Testing whether energies add for a linear rotor in an axial field

(a) A linear rotor has H = L² + V with V = cos θ − 2 cos³θ, in units of its rotational constant. E₀ is its lowest energy. The ground state has no node, so work among functions of θ alone. Here ∇²ψ = ψ″ + ψ′ cot θ, with weight sin θ. With c = cos θ ∈ [−1, 1], V = c − 2c³. Let e₁ and e₂ be the corresponding energies with V replaced by V₁ = c and by V₂ = −2c³. Prove or refute the claim E₀ ≥ e₁ + e₂.
(b) As in (a), with V = 10 cos θ − 2 cos³θ (which becomes 10c − 2c³), V₁ = −2c³ and V₂ = 10c.

Bounds are rounded outwards (lower ones down, upper ones up). Percentages and bounds on e₁ + e₂ come from the rounded numbers as printed.

(a) Adding the two Hamiltonians counts the kinetic energy twice, so the claim is not automatic. For real W(θ), integrating ‖ψ′ + Wψ‖² by parts gives H = A†A + U, with A = d/dθ + W and U = V + div W − W², where div W = W′ + W cot θ. As A†A ≥ 0, H ≥ inf U, and a number lies under U if the difference can be written with no negative term.

For V₁. Take ψ = 1 − c/2, so that ψ′ = (1/2) sin θ. Averaging over the normalized measure, ⟨cⁿ⁺²⟩/⟨cⁿ⟩ = (n + 1)/(n + 3) and odd moments vanish, so ⟨c²⟩ = 1/3. Then
  norm = ⟨c²/4 − c + 1⟩ = 1/12 + 1 = 13/12
  kinetic = ⟨−c²/4 + 1/4⟩ = −1/12 + 1/4 = 1/6
  potential = ⟨c³/4 − c² + c⟩ = −1/3
and e₁ ≤ (1/6 − 1/3)/(13/12) = −2/13 < −0.15.

For V₂. Take ψ = 1 + c/2, so that ψ′ = −(1/2) sin θ. Averaging over the normalized measure, ⟨cⁿ⁺²⟩/⟨cⁿ⟩ = (n + 1)/(n + 3) and odd moments vanish, so ⟨c²⟩ = 1/3 and ⟨c⁴⟩ = 1/5. Then
  norm = ⟨c²/4 + c + 1⟩ = 1/12 + 1 = 13/12
  kinetic = ⟨−c²/4 + 1/4⟩ = −1/12 + 1/4 = 1/6
  potential = ⟨−c⁵/2 − 2c⁴ − 2c³⟩ = −2/5
and e₂ ≤ (1/6 − 2/5)/(13/12) = −14/65 < −0.21.

For V. With W = ac² sin θ, U = a²c⁶ − a²c⁴ + (4a − 2)c³ + (1 − 2a)c, and inf U is largest near a = 0.500. For W = (c²/2) sin θ,
  div W = 2c³ − c and W² = c⁴/4 − c⁶/4
  U = c⁶/4 − c⁴/4
  U + 1/27 = c⁶/4 − c⁴/4 + 1/27 = (c² − 2/3)²(c²/4 + 1/12) ≥ 0
so E₀ ≥ −1/27 > −0.04.

So e₁ + e₂ ≤ −0.36 < −0.04 ≤ E₀, and the claim is true here. Numerically (uncertified) e₁ ≈ −0.158, e₂ ≈ −0.237 and E₀ ≈ −0.014, so the sum is off by 39% of the zero-point energy (0.986).

(b) For V₁. Take ψ = 1 + c/2, so that ψ′ = −(1/2) sin θ. Averaging over the normalized measure, ⟨cⁿ⁺²⟩/⟨cⁿ⟩ = (n + 1)/(n + 3) and odd moments vanish, so ⟨c²⟩ = 1/3 and ⟨c⁴⟩ = 1/5. Then
  norm = ⟨c²/4 + c + 1⟩ = 1/12 + 1 = 13/12
  kinetic = ⟨−c²/4 + 1/4⟩ = −1/12 + 1/4 = 1/6
  potential = ⟨−c⁵/2 − 2c⁴ − 2c³⟩ = −2/5
and e₁ ≤ (1/6 − 2/5)/(13/12) = −14/65 < −0.21.

For V₂. Take ψ = 1 − 4c + 4c², so that ψ′ = (4 − 8c) sin θ. Averaging over the normalized measure, ⟨cⁿ⁺²⟩/⟨cⁿ⟩ = (n + 1)/(n + 3) and odd moments vanish, so ⟨c²⟩ = 1/3 and ⟨c⁴⟩ = 1/5. Then
  norm = ⟨16c⁴ − 32c³ + 24c² − 8c + 1⟩ = 16/5 + 8 + 1 = 61/5
  kinetic = ⟨−64c⁴ + 64c³ + 48c² − 64c + 16⟩ = −64/5 + 16 + 16 = 96/5
  potential = ⟨160c⁵ − 320c⁴ + 240c³ − 80c² + 10c⟩ = −64 − 80/3 = −272/3
and e₂ ≤ (96/5 − 272/3)/(61/5) = −1072/183 < −5.85.

For V. With W = a sin θ, U = −2c³ + a²c² + (2a + 10)c − a², and inf U is largest near a = −1.58. For W = −(3/2) sin θ,
  div W = −3c and W² = 9/4 − 9c²/4
  U = −2c³ + 9c²/4 + 7c − 9/4
  U + 27/5 = −2c³ + 9c²/4 + 7c + 63/20 = (c + 3/4)²(43/12 − 2c) + (5/3)(c + 33/40)² ≥ 0
so E₀ ≥ −27/5 = −5.4.

So e₁ + e₂ ≤ −6.06 < −5.40 ≤ E₀, and the claim is true here. Numerically (uncertified) e₁ ≈ −0.237, e₂ ≈ −6.045 and E₀ ≈ −4.977, so the sum is off by 43% of the zero-point energy (3.02).